Weighted Anderson clusters for a spin-(1, ½, ½, 3/2, ½) Heisenberg strip with five sites and one square per cell

Each cell n ∈ ℤ has spins aₙ, bₙ, cₙ, dₙ and fₙ of lengths 1, ½, ½, 3/2 and ½ (ħ = 1), and

H = Σₙ [aₙ·bₙ + aₙ·cₙ + bₙ·dₙ + cₙ·dₙ + dₙ·fₙ + fₙ·aₙ₊₁].

Bound the ground-state energy per cell, e, by sharing each coupling among its copies in a finite cluster, equally and then optimally.

Gaps and percentage ranges come from the printed, rounded bounds, and the ranges are rounded outwards (lower ends down, upper ends up).

If the translates of K add up to H, then e is at least K's lowest level. All bounds are verified and rounded outwards. On the consecutive sites a₁, b₁, c₁, d₁, f₁, a₂ (written a₁…a₂), equal shares give

K = a₁·b₁ + a₁·c₁ + b₁·d₁ + c₁·d₁ + d₁·f₁ + f₁·a₂.

The lowest sectors of K begin at −4.324 for total spin 0 (7 multiplets), −4.772 for 1 (17), −5.177 for 2 (18) and −2.979 for 3 (12). So e ≥ −5.177.

On d₁…f₂, equal shares give

K = a₂·b₂ + a₂·c₂ + b₂·d₂ + c₂·d₂ + (1/2) (d₁·f₁ + d₂·f₂) + f₁·a₂.

The lowest sectors of K begin at −4.460 for total spin 0 (14 multiplets), −4.977 for 1 (35), −5.242 for 2 (40) and −4.420 for 3 (31). So e ≥ −5.242.

The lowest multiplet has ⟨d₁·f₁⟩ = −0.86 and ⟨d₂·f₂⟩ = −1.20. To first order, moving part of a positive coupling to a copy with a higher mean raises the level. Optimizing and rounding gives

K = a₂·b₂ + a₂·c₂ + b₂·d₂ + c₂·d₂ + 0.9 d₁·f₁ + 0.1 d₂·f₂ + f₁·a₂.

The lowest sectors of K begin at −4.540 for total spin 0, −4.862 for 1, −5.1691 for 2 and −5.010 for 3. So e ≥ −5.170.

Matrix-product states of bond dimension χ give e ≤ −4.792 (χ = 2), −5.085 (χ = 4) and −5.096 (χ = 8 to 48). For 10 of the 22 clusters tried, picked by their results, the table has the lower bound with equal shares, that level's total spin, and the bound with optimized shares. A gap is the distance to −5.096 as a fraction of |e| ≈ 5.096.

cluster | spins | states | equal shares | total spin | gap | optimized | gap | time
a₁…a₂ | 6 | 288 | −5.177 | 2 | 1.6% | −5.177 | 1.6% | 0.01 s
b₁…c₂ | 7 | 384 | −5.976 | 0 | 17% | −5.976 | 17% | 0.01 s
a₁…b₂ | 7 | 576 | −5.290 | 3/2 | 3.8% | −5.177 | 1.6% | 0.03 s
f₁…a₃ | 7 | 576 | −5.267 | 3/2 | 3.4% | −5.173 | 1.5% | 0.03 s
c₁…d₂ | 7 | 768 | −5.267 | 2 | 3.4% | −5.177 | 1.6% | 0.04 s
d₁…f₂ | 7 | 768 | −5.242 | 2 | 2.9% | −5.170 | 1.5% | 0.03 s
d₁…a₃ | 8 | 2304 | −5.154 | 3 | 1.1% | −5.143 | 0.92% | 0.07 s
a₁…d₂ | 9 | 4608 | −5.143 | 5/2 | 0.92% | −5.134 | 0.75% | 0.2 s
a₁…f₂ | 10 | 9216 | −5.262 | 2 | 3.3% | −5.131 | 0.69% | 0.3 s
f₁…f₃ | 11 | 18432 | −5.317 | 3/2 | 4.3% | −5.131 | 0.69% | 0.8 s

So −5.131 ≤ e ≤ −5.096. The lower bound comes from the row f₁…f₃, whose shares are listed below. The cluster b₁…c₂, which cuts a₁·b₁, a₁·c₁ on the left and b₂·d₂, c₂·d₂ on the right, leaves an optimized gap of 0.880, which is 12 times the 0.074 of d₁…f₂, which cuts b₁·d₁, c₁·d₁ on the left and f₂·a₃ on the right. On d₁…a₃ optimizing gains 0.011. With the rest kept equal, reweighting dₙ·fₙ alone recovers 97% of the unrounded gain; fₙ·aₙ₊₁ alone, 97% (separate gains need not add up).

On f₁…f₃, the rounded shares below, listed from left to right, prove e ≥ −5.131. At the optimum, some state of the lowest level gives all copies of a term one mean. The means are uncertified.

term | copies' means at equal shares | new shares | common mean at the optimum | trial state
aₙ·bₙ | −0.65, −0.67 | 0.42, 0.58 | −0.680 | −0.677
aₙ·cₙ | −0.65, −0.67 | 0.42, 0.58 | −0.680 | −0.677
bₙ·dₙ | −1.05, −1.04 | 0.52, 0.48 | −1.043 | −1.041
cₙ·dₙ | −1.05, −1.04 | 0.52, 0.48 | −1.043 | −1.041
dₙ·fₙ | −1.03, −1.23 | 0.96, 0.04 | −1.032 | −1.031
fₙ·aₙ₊₁ | −0.95, −0.62 | 0.01, 0.99 | −0.652 | −0.630

The classical energy is −3.75, so fluctuations deepen it by 35.8 to 36.9%. Linear spin-wave theory gives −5.0450, above [−5.131, −5.096].

With coupling J on fₙ·aₙ₊₁, the cluster d₁…f₂ has these rounded best shares. The upper bounds use χ ≤ 16.

J | equal-share bound | shares of dₙ·fₙ | e ≥ | e ≤
0.25 | −4.771 | 0.46, 0.54 | −4.770 | −4.735
0.5 | −4.894 | 0.75, 0.25 | −4.884 | −4.827
1.5 | −5.662 | 1, 0 | −5.521 | −5.445
2 | −6.114 | 1, 0 | −5.914 | −5.844